Moment hierarchy for the spin-1/2 Heisenberg model on a modulated kagome lattice, J = (0.6, 0.3, 1)

Spins 1/2 sit on an infinite kagome lattice with a periodic pattern of couplings. Its 2D cell has three sites (A1, A2, B), and B(−1,1) is B shifted by (−1,1) cells. Each cell's six bonds form three symmetry classes:
class 1, J₁ = 0.6: A1–B(−1,1), A2–B (making three-site paths)
class 2, J₂ = 0.3: A1–A2, A1–A2(0,1) (making chains)
class 3, J₃ = 1: A1–B, A2–B(−1,0) (making three-site paths)
H = Σ J Sᵢ·Sⱼ counts each bond once, with ħ = 1. Bound the ground-state energy per site, e.

Bounds and proved ranges are rounded outwards (lower ends down, upper ends up), and a tiny safety margin can shift even round values. Gaps and percentages come from the printed numbers.

Let c₁, c₂, c₃ be the means of ⟨S·S⟩ over each class. Then e = 0.4 c₁ + 0.2 c₂ + (2/3)c₃. Squares give a first bound. Their four-spin terms cancel by S×S = iS, and an unbonded pair is given its extreme S·S.
Let S be A1's spin, and L₁ the spin of B(−1,1), L₂ the sum over A2, A2(0,1) and L₃ the spin of B. For U = −2.07 S − 0.23 L₁ − 0.4 L₂ − 0.5 L₃ + iS×(0.47 L₁ + 0.81 L₂ + L₃) and V = 1.03 + S·(0.47 L₁ + 0.81 L₂ + L₃),
  0 ≤ U†·U + V² = 4.274575 + 3.4291 S·L₁ + 5.3739 S·L₂ + 6.27 S·L₃ + 0.218575 L₁² + 0.75505 L₁·L₂ + 0.935 L₁·L₃ + 0.652075 L₂² + 1.615 L₂·L₃ + L₃².
On average S·L₁ = c₁, S·L₂ = 2c₂, S·L₃ = c₃, L₁² = 0.75, L₁·L₂ ≤ 0.25 + c₃, L₁·L₃ ≤ 0.25, L₂² ≤ 2, L₂·L₃ ≤ 0.25 + c₁ and L₃² = 0.75, so 5.0441 c₁ + 10.7478 c₂ + 7.02505 c₃ ≥ −1171027/160000.
Let S be B's spin, and L₁ the sum over A1(1,−1), A2 and L₃ the sum over A1, A2(1,0). For U = −2.07 S − 0.25 L₁ − 0.5 L₃ + iS×(0.51 L₁ + L₃) and V = 1.04 + S·(0.51 L₁ + L₃),
  0 ≤ U†·U + V² = 4.295275 + 3.6921 S·L₁ + 6.29 S·L₃ + 0.257575 L₁² + 1.015 L₁·L₃ + L₃².
On average S·L₁ = 2c₁, S·L₃ = 2c₃, L₁² ≤ 2, L₁·L₃ ≤ 0.5 + 2c₂ and L₃² ≤ 2, so 7.3842 c₁ + 2.03 c₂ + 12.58 c₃ ≥ −7.317925.
Multiplying by 0.009613 and 0.04763 and adding gives e ≥ −0.41891 + R, with the remainder R = −0.0002 c₁ − 0.000008 c₂ − 0.00006 c₃ (rounded away from zero). Since c₁ ≤ 1/4, c₂ ≤ 1/4 and c₃ ≤ 1/4, R ≥ −0.00007. So e ≥ −0.4190.

Any state bounds e from above. These repeat a unit along the given cell vectors, perhaps with commuting or disjoint gates on top, so that interval arithmetic can evaluate them on the infinite lattice.
optimized unit | repeated by | e ≤
three unentangled spins | (1,0) (0,1) | −0.2166
three spins with 6 commuting gates exp(−iθSᶻSᶻ), one a bond, in local axes | (1,0) (0,1) | −0.3438
two 12-site clusters | (3,−2) (1,2) | −0.3469
one 12-site cluster joined by three 4-site gates | (2,0) (0,2) | −0.3546

The matrix ⟨P†Q⟩ over any list of operators is positive semidefinite in every state. A ground state averaged over symmetries keeps its energy, so entries can be equated under translations and 2 point operations, and many vanish or coincide by spin symmetries and time reversal. Optimizing over the remaining entries, or moments, is a semidefinite program, whose dual certificate is verified in interval arithmetic. Lists are centred on A1 and B, with 1 included, and reach is the sum of an operator's sites' distances from the centre, in bonds. For example, with A1, B(−1,1), A2 as sites 0 to 2, the matrix's real part, summed over components, includes
P \ Q | S₀ | S₁ | S₂ | iS₀×S₁ | iS₀×S₂
S₀ | 3/4 | c₁ | c₂ | −c₁ | −c₂
S₁ | c₁ | 3/4 | ⟨S₁·S₂⟩ | c₁ | 0
S₂ | c₂ | ⟨S₁·S₂⟩ | 3/4 | 0 | c₂
iS₀×S₁ | −c₁ | c₁ | 0 | 3/8 − (1/2)c₁ | (1/2)⟨S₁·S₂⟩
iS₀×S₂ | −c₂ | 0 | c₂ | (1/2)⟨S₁·S₂⟩ | 3/8 − (1/2)c₂

rung | operators added (how many at each centre) | moments | e ≥ | relative gap to −0.3546 | uncertified c₁, c₂, c₃ | seconds
1 | Sᵢ to reach 1 (5+5) | 10 | −0.6501 | 83% | −0.750, 0.750, −0.750 | <0.1
2 | Sᵢ to reach 3 (27+27) | 74 | −0.6501 | 83% | −0.750, 0.750, −0.750 | <0.1
3 | Sᵢ·Sⱼ on bonds to reach 4 (18+18) | 151 | −0.4227 | 19% | −0.171, −0.068, −0.511 | <0.1
4 | Sᵢ×Sⱼ on bonds to reach 5 (34+34) | 493 | −0.3723 | 5.0% | −0.191, −0.039, −0.432 | 0.1
5 | rank-2 SᵢSⱼ on bonds to reach 4 (18+18) | 493 | −0.3723 | 5.0% | −0.191, −0.039, −0.432 | 0.1
6 | products of spins two steps apart to reach 2 (36+36) | 1097 | −0.3647 | 2.8% | −0.199, 0.044, −0.441 | 0.6
7 | three-spin products to reach 2 (24+24) | 1260 | −0.3589 | 1.2% | −0.226, 0.166, −0.452 | 0.8
8 | Sᵢ×Sⱼ on bonds to reach 6 (44+44); products of spins two steps apart to reach 3 (60+60); three-spin products to reach 5 (104+104) | 4431 | −0.3577 | 0.87% | −0.224, 0.173, −0.454 | 23
Rank 2 is the symmetric traceless part of the tensor product, and pairs two steps apart get all three products. Three-spin products live on connected triples, as Sᵢ(Sⱼ·Sₖ) and Sᵢ·(Sⱼ×Sₖ). The levels of a two-arm star require 2c₃ ≥ −1, but rungs 1, 2 and 3 have −1.500, −1.500 and −1.022. Rung 4 has −0.864.

Starting from rung 7's −0.3589, each group of operators is either dropped or extended by one shell, and the extensions' gains were used to choose rung 8:
operators | e ≥ if dropped | next reach (how many) | moments | e ≥ if extended
Sᵢ | −0.3611 | 4 (45+45) | 1699 | −0.3589
Sᵢ·Sⱼ on bonds | −0.3589 | 5 (34+34) | 1480 | −0.3589
Sᵢ×Sⱼ on bonds | −0.3618 | 6 (44+44) | 1490 | −0.3588
rank-2 SᵢSⱼ on bonds | −0.3589 | 5 (34+34) | 1480 | −0.3589
products of spins two steps apart | −0.3592 | 3 (60+60) | 1692 | −0.3588
three-spin products | −0.3647 | 3 (56+56) | 1440 | −0.3582
Dropping three-spin products costs most, 0.0058 or 135% of that rung's gap. Of the extensions that were run, that of three-spin products gains most, 0.0007 or 16% of that rung's gap. Adding Sᵢ·Sⱼ on bonds gained 0.2274 at first, but none of that is lost by dropping them now.

Rung 8 raises the −0.4190 worked out above to −0.3577, with a separate certificate that isn't printed. So −0.3577 ≤ e ≤ −0.3546, which is 0.1380 to 0.1411 below the unentangled state's −0.2166. Diagonalizing 18 sites with periods (3,−2) (0,2) gives an uncertified −0.3561. Minimizing and maximizing a mean under rung 7 and e ≤ −0.3546 bounds it too.
symmetry-averaged mean | rung 8, uncertified | best trial state | proved range
c₁ | −0.224 | −0.210 | −0.304 to −0.051
c₂ | 0.173 | 0.179 | −0.132 to 0.217
c₃ | −0.454 | −0.459 | −0.483 to −0.407
S·S on A1–A2(1,0) (2 steps) | 0.240 | not run | ≥ 0.168
S·S on A1–B(−1,0) (2 steps) | −0.107 | not run | −0.190 to 0.119
S·S on A1–A1(1,0) (3 steps) | 0.150 | not run | ≥ −0.257
S·S on A1–A2(−1,0) (3 steps) | 0.147 | not run | not run
S·S on A1–A1(1,1) (4 steps) | 0.128 | not run | not run

At other values of J₂, rung 7 and a state with commuting gates, its repeating unit and angles chosen afresh for each row, give these bounds, beside the rung's uncertified means:
J₂ | e ≥ | e ≤ | relative gap | c₁ | c₂ | c₃ | S·S on A1–A2(1,0)
−0.3 | −0.4411 | −0.4235 | 4.2% | −0.28 | 0.22 | −0.43 | 0.24
−0.1 | −0.4125 | −0.3959 | 4.2% | −0.27 | 0.21 | −0.43 | 0.24
0.1 | −0.3848 | −0.3692 | 4.2% | −0.26 | 0.20 | −0.44 | 0.24
0.5 | −0.3797 | −0.3332 | 14% | 0.01 | −0.22 | −0.46 | 0.21
0.7 | −0.4116 | −0.3594 | 15% | 0.04 | −0.26 | −0.46 | 0.20
1.1 | −0.4876 | −0.4281 | 14% | 0.10 | −0.31 | −0.45 | 0.17